Building the Kantorovich potential of three electrons on 11 sites of a simple cubic lattice

A finite lattice model has three electrons, at most one per site. The sites are A (1,2,0), B (1,1,1), C (2,1,1), D (1,2,1), E (2,2,1), F (2,0,2), G (1,1,2), H (2,1,2), J (0,2,2), K (1,2,2), L (2,2,2). The Coulomb pair energy 60/r is rounded to w = 60, 42, 35, 30, 27, 24, 21, 20 at squared distances r² = 1, 2, 3, 4, 5, 6, 8, 9. The mean occupations are ρ = A 0.35, B 0.3, C 0.3, D 0.35, E 0.35, F 0.2, G 0.4, H 0.4, J 0.1, K 0.1, L 0.15. A plan is a mixture of configurations (lists of occupied sites) with these means, and V is the least mean repulsion of any plan. No quantum state with these occupations has less.

The pair energies are
   B  C  D  E  F  G  H  J  K  L
A 42 35 60 42 20 27 24 27 30 27
B    60 60 42 35 60 42 35 42 35
C       42 60 42 42 60 24 35 42
D          60 24 42 35 42 60 42
E             27 35 42 27 42 60
F                42 60 21 27 30
G                   60 42 60 42
H                      27 42 60
J                         60 30
K                            60

Given any potential u on the sites, call a configuration's repulsion minus its sum of u its net energy. If c is the lowest of the 165 net energies, averaging gives V ≥ c + Σ u_i ρ_i. Start from the Hartree potential Σ_{j≠i} w_ij ρ_j, rounded: u = A 93, B 129, C 127, D 125, E 118, F 98, G 116, H 118, J 94, K 131, L 124. The lowest is BFK, with c = 104 − 129 − 98 − 131 = −254, so V ≥ −254 + 348.7 = 94.7.

If every lowest configuration has at most k electrons in a set S, but ρ(S) > k, raising u on S by δ gains δ(ρ(S) − k), until a fuller configuration ties. Each step scans many sets for an S with a large gain. It lists the configurations that are lowest, then one that ties with them soonest and its present net energy.
1. S = ABCDEFGHJ has ρ = 2.75 but gets 2 from BFK. CDF has 3 there, at 108 − 127 − 125 − 98 = −242, so δ = 12. Now u = (105, 141, 139, 137, 130, 110, 128, 130, 106, 131, 124), c = −278, V ≥ 103.7.
2. S = AFGH has ρ = 1.35 but gets 1 from BFK, CDF, CDG. AHK has 2 there, at 96 − 105 − 130 − 131 = −270, so δ = 8. Now u = (113, 141, 139, 137, 130, 118, 136, 138, 106, 131, 124), c = −286, V ≥ 106.5.
3. S = EGHJL has ρ = 1.4 but gets at most 1 from AHK, BFK, CDF, CDG. BEH has 2 there, at 126 − 141 − 130 − 138 = −283, so δ = 3. Now u = (113, 141, 139, 137, 133, 118, 139, 141, 109, 131, 127), c = −289, V ≥ 107.7.
4. S = AEGJL has ρ = 1.35 but gets 1 from AHK, BEH, CDG. ACG has 2 there, at 104 − 113 − 139 − 139 = −287, so δ = 2. Now u = (115, 141, 139, 137, 135, 118, 141, 141, 111, 131, 129), c = −291, V ≥ 108.4.
5. S = ABDJL has ρ = 1.25 but gets 1 from ACG, AHK, BEH, CDG, EHJ. ABH has 2 there, at 108 − 115 − 141 − 141 = −289, so δ = 2. Now u = (117, 143, 139, 139, 135, 118, 141, 141, 113, 131, 131), c = −293, V ≥ 108.9.
6. S = ADEF has ρ = 1.25 but gets at most 1 from ABH, ACG, AGL, AHJ, AHK, BEH, BHJ, CDG, EHJ. BEF has 2 there, at 104 − 143 − 135 − 118 = −292, so δ = 1. Now u = (118, 143, 139, 140, 136, 119, 141, 141, 113, 131, 131), c = −294, V ≥ 109.15.
7. S = ADE has ρ = 1.05 but gets 1 from ABH, ACG, AGL, AHJ, AHK, BEF, BEH, CDG, DFL, EHJ. AEG has 2 there, at 104 − 118 − 136 − 141 = −291, so δ = 3. Now u = (121, 143, 139, 143, 139, 119, 141, 141, 113, 131, 131), c = −297, V ≥ 109.3.

The lowest configurations can now be mixed into ρ, and such a plan attains the bound:
probability | configuration | repulsion | sum of u
0.25 | CDG | 42 + 42 + 42 = 126 | 423
0.1 | ABH | 42 + 24 + 42 = 108 | 405
0.1 | AHK | 24 + 30 + 42 = 96 | 393
0.1 | BEF | 42 + 35 + 27 = 104 | 401
0.1 | BEH | 42 + 42 + 42 = 126 | 423
0.1 | DFL | 24 + 42 + 30 = 96 | 393
0.1 | EHJ | 42 + 27 + 27 = 96 | 393
0.05 | ACG | 35 + 27 + 42 = 104 | 401
0.05 | AEG | 42 + 27 + 35 = 104 | 401
0.05 | AGL | 27 + 27 + 42 = 96 | 393
Hence V = 0.25·126 + 0.1·108 + 0.1·96 + 0.1·104 + 0.1·126 + 0.1·96 + 0.1·96 + 0.05·104 + 0.05·104 + 0.05·96 = 109.3, which is 65.05 below the mean field, Σ_{i<j} w_ij ρ_i ρ_j ≈ 174.35. Relative to that 65.05, the gap was 22% initially, 4.3% after step 2, 1.4% after step 4 and 0.23% after step 6.